Weighted clusters for the spin-1/2 Heisenberg model on a partly bond-decorated ruby lattice, J = (1, −1)

Spins 1/2 sit on the infinite ruby lattice with an extra site on each bond of one kind. Its 2D cell has twelve sites (A1 to A6, B1 to B6), and A6(0,1) is A6 shifted by (0,1) cells. Each cell's 18 bonds form two symmetry classes:
class 1, J₁ = 1: A1–B1, A1–B2, A2–B3, A2–B4, A3–B2, A3–B6, A4–B4, A4–B5, A5–B1, A5–B6, A6–B3, A6–B5 (making hexagons)
class 2, J₂ = −1: A1–A2, A1–A6(0,1), A2–A3(−1,0), A3–A4(0,1), A4–A5, A5–A6(1,0) (original bonds, making hexagons)
H = Σ J Sᵢ·Sⱼ counts each bond once, with ħ = 1. Bound the ground-state energy per site, e.

Bounds are rounded outwards (lower ones down, upper ones up). Unless stated otherwise, gaps and percentages come from the printed numbers.

Let c₁, c₂ be the means of ⟨S·S⟩ over each class. Then e = c₁ − 0.5 c₂. Adding angular momenta shows −c₂ ≥ −1/4 on a bond and 2c₁ ≥ −1 on a two-arm star (A1, B1, B2). Multiplying by 0.5 and 0.5 and summing gives e ≥ −0.6250.

Any state bounds e from above. These repeat a unit along the given cell vectors, perhaps with commuting or disjoint gates on top, so that interval arithmetic can evaluate them on the infinite lattice.
optimized unit | repeated by | e ≤
twelve unentangled spins | (1,0) (0,1) | −0.375 + 10⁻⁶
twelve spins with 18 commuting gates exp(−iθSᶻSᶻ), one a bond, in local axes | (1,0) (0,1) | −0.4815
one 12-site cluster | (1,0) (0,1) | −0.4961
two 12-site clusters joined by four 4-site gates | (1,0) (1,−2) | −0.4980

For Anderson's cluster bound, spread one cell's total couplings, 12 for c₁ and −6 for c₂, over the matching terms in a cluster, to make an operator W. Averaged over its symmetry copies, ⟨W⟩ = 12e in the ground state, so e ≥ λ/12 for its lowest eigenvalue λ. The weights can be tuned, and other terms added with weights that cancel over equivalent places, since neither changes that average. These are six of 50 clusters tried with tuned weights, each the best trade-off of bound and simplicity in its size range, except IV, picked as a weaker contrast:
I, a class-1 bond with three of its four neighbours: A1, B1, B2, A5, A2
II, A1 with its four neighbours and three further sites: A1, B1, B2, A3, A5, B6, A2, A6(0,1)
III, B1 with its two neighbours and eight further sites: B1, A1, A5, B2, B6, A3, A2, A4, B4, A6(1,0), A6(0,1)
IV, a hexagon with four of its eight neighbours and two further sites: A1, A2, B4, A4, A5, B1, B2, B3, B5, B6, A3, A6
V, B1 with its two neighbours and ten further sites: B1, A1, A5, B2, B6, A3, A2, A4, B4, A6(1,0), A6(0,1), A2(1,0), A4(0,1)
VI, a hexagon with its eight neighbours and two further sites: A1, A2, B4, A4, A5, B1, B2, B3, B5, B6, A3, A6, A3(−1,0), A3(0,−1), A6(1,0), A6(0,1)

The table has certified lower bounds on e, with the number of free weights in brackets. The gap is from a row's best bound to the best trial state's energy, relative to that energy's magnitude, 0.4980.
cluster | sites | bonds by class | equal weights | tuned weights | added pair terms | added four-site terms | gap | seconds
I | 5 | 3+1 | −0.6110 | −0.5784 (2) | none free | none free | 16% | <0.1
II | 8 | 6+2 | −0.5503 | −0.5397 (2) | −0.5396 (5) | −0.5395 (20) | 8.3% | 0.3
III | 11 | 8+4 | −0.5435 | −0.5313 (4) | −0.5278 (14) | −0.5271 (116) | 5.8% | 33
IV | 12 | 12+2 | −0.5420 | −0.5346 (2) | −0.5339 (5) | −0.5337 (20) | 7.2% | 0.5
V | 13 | 8+6 | −0.5389 | −0.5274 (5) | −0.5239 (25) | not run | 5.2% | 2
VI | 16 | 12+6 | −0.5300 | −0.5222 (3) | −0.5202 (11) | not run | 4.5% | 23
On VI, tuned weights close 24% of the gap from −0.5300 and added pair terms 6.3%. The 11 sites of III beat the 12 of IV by 0.0066.

Number the sites of VI from 1 to 16. Each row's terms share its weight evenly.
for | terms | equal weight | mean in a ground state of that W | tuned weight
c₁ | 1–6, 2–3, 3–4, 5–6 | 4 | −0.427 | 5.8
c₁ | 1–7, 2–8, 4–9, 5–10 | 4 | −0.404 | 4.4
c₁ | 7–11, 8–12, 9–12, 10–11 | 4 | −0.466 | 1.8
c₂ | 1–2, 4–5 | −2 | 0.165 | −3.7
c₂ | 1–16, 2–13, 4–14, 5–15 | −4 | 0.210 | −2.3
Equal weights let c₁ be −0.466 on 7–11 but −0.404 on the equivalent 1–7. Tuning gives these two terms the weights 0.45 and 1.1, and both means become −0.432 in a mixture of the tuned W's lowest states. For total Sᶻ = 0, 1, 2, 3, 4, W's lowest levels are −6.2653, −6.2653, −6.2653, −5.8297, −5.2027, and no other sector goes below the least of them. With these rounded weights, interval Cholesky factorization proves W ≥ −6.2654, so e ≥ −0.5222.

That optimum still tells apart operators that the lattice makes equivalent. Added terms equalize the sets (a), (b) and (c) in turn, each the best of up to four tried, using three of the eight further free weights.
set | added terms | mean just before its turn | weight
(a) | S·S on 1–3, 2–6, 3–5, 4–6 | −0.185 | 0.4
(a) | S·S on 7–16, 8–13, 9–14, 10–15 | −0.221 | −0.4
(b) | S·S on 1–4, 2–5 | 0.161 | −0.5
(b) | S·S on 11–15, 11–16, 12–13, 12–14 | 0.181 | 0.5
(c) | S·S on 1–10, 2–9, 4–8, 5–7 | −0.211 | 0.2
(c) | S·S on 3–12, 6–11 | −0.229 | −0.2
The five earlier weights are now 6.4, 4.7, 0.9, −2.6, −3.4. With this rounding, W ≥ −6.2458, so e ≥ −0.5205, a gain of 0.0017. With unrounded weights, the three steps bring 60%, 32% and 8% of the gain. The table's −0.5202 comes from a separate certificate, with all eleven free weights tuned to seven decimals.

The best lower bound is the table's entry for VI with added pair terms, whose certificate isn't printed. So −0.5202 ≤ e ≤ −0.4980, which is 0.1230 to 0.1452 below the unentangled state's −0.375. Quantum Monte Carlo on 768 sites at temperature 1/40 gives an uncertified −0.5078 ± 0.0001, 56% of the way from the lower bound to the upper.
uncertified mean | optimum of cluster VI | best trial state | difference × coefficient in e
c₁ | −0.4325 | −0.4244 | 0.0081
c₂ | 0.1753 | 0.1473 | 0.0140
The last column adds up to 0.0221, which differs from cluster VI's gap of 0.0222 owing to rounding.

Retuning cluster V, without added terms, at other values of J₂ gives these bounds, beside its uncertified means:
J₂ | e ≥ | c₁ | c₂
−1.75 | −0.6031 | −0.42 | 0.21
−1.5 | −0.5767 | −0.42 | 0.21
−1.25 | −0.5514 | −0.43 | 0.20
−0.75 | −0.5054 | −0.44 | 0.17
−0.5 | −0.4865 | −0.45 | 0.13
0 | −0.4672 | −0.47 | 0.00
Used as a trial state at another J₂, the original ground state has energy e + (0.5 c₂)(J₂ + 1), which can't be below that row's bound. Since e ≤ −0.4980, J₂ = 0 gives c₂ ≥ (−0.4672 + 0.4980)/0.5 ≥ 0.061.